A correlation in the repulsive lattice gas on a three-dimensional net with coordination 4 and 6

The infinite net has sites A and B in each cell (x,y,z). The bonds are A–B, A–B(1,0,0), A–B(0,−1,0), A–B(0,0,−1), B–B(0,1,0) and their translates, where a bare letter means cell 0. Each site holds n = 0 or 1 particles. The Boltzmann weight has a factor (3/5)^(nᵢnⱼ) for each bond and 6^nᵢ for each site. Bound ⟨nᵢnⱼ⟩ on sites A and B, averaged over the lattice's symmetries, in any periodic Gibbs state.

Bounds are rounded outwards (lower ones down, upper ones up), and the gaps between them come from the printed numbers.

Averaging over lattice symmetries keeps a state Gibbs. In a Gibbs state any finite set of free sites has Boltzmann probabilities given its boundary (the Dobrushin–Lanford–Ruelle equations), but the boundary's distribution is unknown. So any quantity's average lies between its least and greatest conditional mean, and terms that average to zero by symmetry may be added to it first. The tables give these conditional means, with one boundary state for each distinct row of means, and in each ⟨X⟩ is the wanted average.

Let site 0 = B be free, with the boundary 1 = A, 2 = A(−1,0,0), 3 = A(0,1,0), 4 = A(0,0,1), 5 = B(0,1,0), 6 = B(0,−1,0). Take X = (n₀n₁ + n₀n₃)/2, Y = (n₁ + n₃)/2, V = (n₂ + n₄)/2 and W = (n₁n₆ + n₃n₅)/2. By symmetry ⟨Y⟩ = ⟨V⟩ and ⟨X⟩ = ⟨W⟩.
boundary | odds 0:1 | X | Y | V | W | X − (1/2)(Y − V) − (1/4)(X − W) | X − (3/16)(Y − V) − (3/16)(X − W)
000000 | 1:6 | 0 | 0 | 0 | 0 | 0 | 0
000100 | 5:18 | 0 | 0 | 1/2 | 0 | 0.250 | 0.094
001000 | 5:18 | 9/23 | 1/2 | 0 | 0 | 0.043 | 0.224
001001 | 25:54 | 27/79 | 1/2 | 0 | 0 | 0.006 | 0.184
001010 | 25:54 | 27/79 | 1/2 | 0 | 1/2 | 0.131 | 0.278
001011 | 125:162 | 81/287 | 1/2 | 0 | 1/2 | 0.087 | 0.229
001100 | 25:54 | 27/79 | 1/2 | 1/2 | 0 | 0.256 | 0.278
001101 | 125:162 | 81/287 | 1/2 | 1/2 | 0 | 0.212 | 0.229
001110 | 125:162 | 81/287 | 1/2 | 1/2 | 1/2 | 0.337 | 0.323
001111 | 625:486 | 0.2187 | 1/2 | 1/2 | 1/2 | 0.289 | 0.271
010100 | 25:54 | 0 | 0 | 1 | 0 | 0.500 | 0.188
011100 | 125:162 | 81/287 | 1/2 | 1 | 0 | 0.462 | 0.323
011101 | 625:486 | 0.2187 | 1/2 | 1 | 0 | 0.414 | 0.271
011110 | 625:486 | 0.219 | 1/2 | 1 | 1/2 | 0.539 | 0.365
011111 | 3125:1458 | 0.159 | 1/2 | 1 | 1/2 | 0.494 | 0.317
101000 | 25:54 | 54/79 | 1 | 0 | 0 | 0.013 | 465/1264
101001 | 125:162 | 162/287 | 1 | 0 | 1/2 | 0.048 | 0.365
101011 | 625:486 | 0.437 | 1 | 0 | 1 | 0.078 | 0.355
101100 | 125:162 | 162/287 | 1 | 1/2 | 0 | 0.173 | 0.365
101101 | 625:486 | 0.437 | 1 | 1/2 | 1/2 | 0.203 | 0.355
101111 | 3125:1458 | 0.318 | 1 | 1/2 | 1 | 0.239 | 0.352
111100 | 625:486 | 0.437 | 1 | 1 | 0 | 0.328 | 0.355
111101 | 3125:1458 | 0.318 | 1 | 1 | 1/2 | 0.364 | 0.352
111111 | 15625:4374 | 0.219 | 1 | 1 | 1 | 0.414 | 0.365
X − (1/2)(Y − V) − (1/4)(X − W) is least at 000000, so ⟨X⟩ ≥ 0. X − (3/16)(Y − V) − (3/16)(X − W) is greatest at 101000, so ⟨X⟩ ≤ 465/1264.

Let sites 0 = B(0,−1,0) and 1 = A be free, with the boundary 2 = A(0,−1,0), 3 = A(−1,−1,0), 4 = A(0,−1,1), 5 = B, 6 = B(0,−2,0), 7 = B(1,0,0), 8 = B(0,0,−1). Take X = n₀n₁, Y = n₀, V = (n₇ + n₈)/2 and W = n₅. By symmetry ⟨Y⟩ = ⟨V⟩ and ⟨Y⟩ = ⟨W⟩.
boundary | X | Y | V | W | X − (1/15)(Y − V) − (1/12)(Y − W) | X − (2/11)(Y − V) − (2/17)(Y − W)
0000000 | 108/173 | 138/173 | 0 | 0 | 0.505 | 0.385
0000001 | 324/589 | 474/589 | 1/2 | 0 | 0.463 | 0.400
0000011 | 0.459 | 0.813 | 1 | 0 | 0.404 | 0.397
0000100 | 324/589 | 414/589 | 0 | 0 | 0.445 | 0.340
0000101 | 0.4867 | 0.7121 | 1/2 | 0 | 0.413 | 0.364
0000111 | 0.408346 | 0.723428 | 1 | 0 | 0.366 | 0.374
0001000 | 0.4867 | 0.7121 | 0 | 1 | 0.463 | 0.391
0001001 | 0.408 | 0.723 | 1/2 | 1 | 0.416 | 0.400
0001011 | 0.32194 | 0.73595 | 1 | 1 | 0.362 | 0.40101
0001100 | 0.408 | 0.597 | 0 | 1 | 0.402 | 0.347
0001101 | 0.3448 | 0.6108 | 1/2 | 1 | 0.370 | 0.370
0001111 | 0.274 | 0.626 | 1 | 1 | 0.330 | 0.386
0010100 | 0.459 | 0.587 | 0 | 0 | 0.371 | 0.283
0010101 | 0.408 | 0.597 | 1/2 | 0 | 0.352 | 0.320
0010111 | 0.345 | 0.611 | 1 | 0 | 0.320 | 0.344
0011100 | 0.322 | 0.471 | 0 | 1 | 0.335 | 0.299
0011101 | 0.274 | 0.485 | 1/2 | 1 | 0.318 | 0.337
0011111 | 0.2191 | 0.5008 | 1 | 1 | 0.294 | 0.369
0110100 | 0.360 | 0.460 | 0 | 0 | 0.291 | 0.222
0110101 | 0.322 | 0.471 | 1/2 | 0 | 0.285 | 0.272
0110111 | 0.2737 | 0.4850 | 1 | 0 | 0.268 | 0.310
0111100 | 0.238 | 0.348 | 0 | 1 | 0.269 | 0.251
0111101 | 0.2038 | 0.3610 | 1/2 | 1 | 0.266 | 0.304
0111111 | 0.164 | 0.376 | 1 | 1 | 0.258 | 0.351
1110100 | 0.2647 | 0.3382 | 0 | 0 | 0.214 | 0.163
1110101 | 0.238 | 0.348 | 1/2 | 0 | 0.219 | 0.225
1110111 | 0.20378 | 0.36102 | 1 | 0 | 0.216 | 0.277
1111100 | 0.1659 | 0.2427 | 0 | 1 | 0.2128 | 0.211
1111101 | 0.143 | 0.253 | 1/2 | 1 | 0.222 | 0.276
1111111 | 0.116 | 0.265 | 1 | 1 | 0.226 | 0.336
X − (1/15)(Y − V) − (1/12)(Y − W) is least at 1111100, so ⟨X⟩ ≥ 0.2128. X − (2/11)(Y − V) − (2/17)(Y − W) is greatest at 0001011, so ⟨X⟩ ≤ 0.4011.

Using every such identity gives a linear program for the boundary states' probabilities. Each row below adds one set of free sites, which replaces any that it contains. Gaps are relative to |⟨nᵢnⱼ⟩|, which is 0.303 at the last row's midpoint.
region added | unknowns | ⟨nᵢnⱼ⟩ ≥ | ⟨nᵢnⱼ⟩ ≤ | gap | time
each single site | 39 | 0.265 | 0.330 | 21% | 0.02 s
B(0,−1,0), A | 80 | 0.287 | 0.314 | 8.9% | 0.01 s
B(0,0,−1), A | 224 | 0.292 | 0.311 | 6.3% | 0.05 s
B, B(0,1,0) | 400 | 0.295 | 0.310 | 5.0% | 0.1 s
A, B, A(0,1,0) | 404 | 0.295 | 0.309 | 4.6% | 0.1 s
A, B, A(0,0,1) | 772 | 0.2986 | 0.3067 | 2.7% | 0.5 s
A, B, A(0,1,0), A(0,0,1) | 720 | 0.2987 | 0.3063 | 2.5% | 0.3 s
A, B, A(0,1,0), B(0,1,0), A(0,2,0) | 1,648 | 0.3003 | 0.3047 | 1.5% | 3 s

In row 5, the range is [0.139, 0.565] from one region and its own symmetries alone, [0.285, 0.326] with identities between single sites and [0.294, 0.310] with those between pairs. The largest shifts, in total variation, that each neighbour alone can cause in a site's distribution sum to as much as 6×0.127 = 0.762, so Dobrushin's criterion proves the Gibbs state unique. With the weight (3/5)^(nᵢnⱼ) changed to w^(nᵢnⱼ), row 5 gives [0.050, 0.074] at w = 1/4, [0.136, 0.163] at w = 2/5, [0.457, 0.461] at w = 3/4 and [0.555, 0.557] at w = 5/6.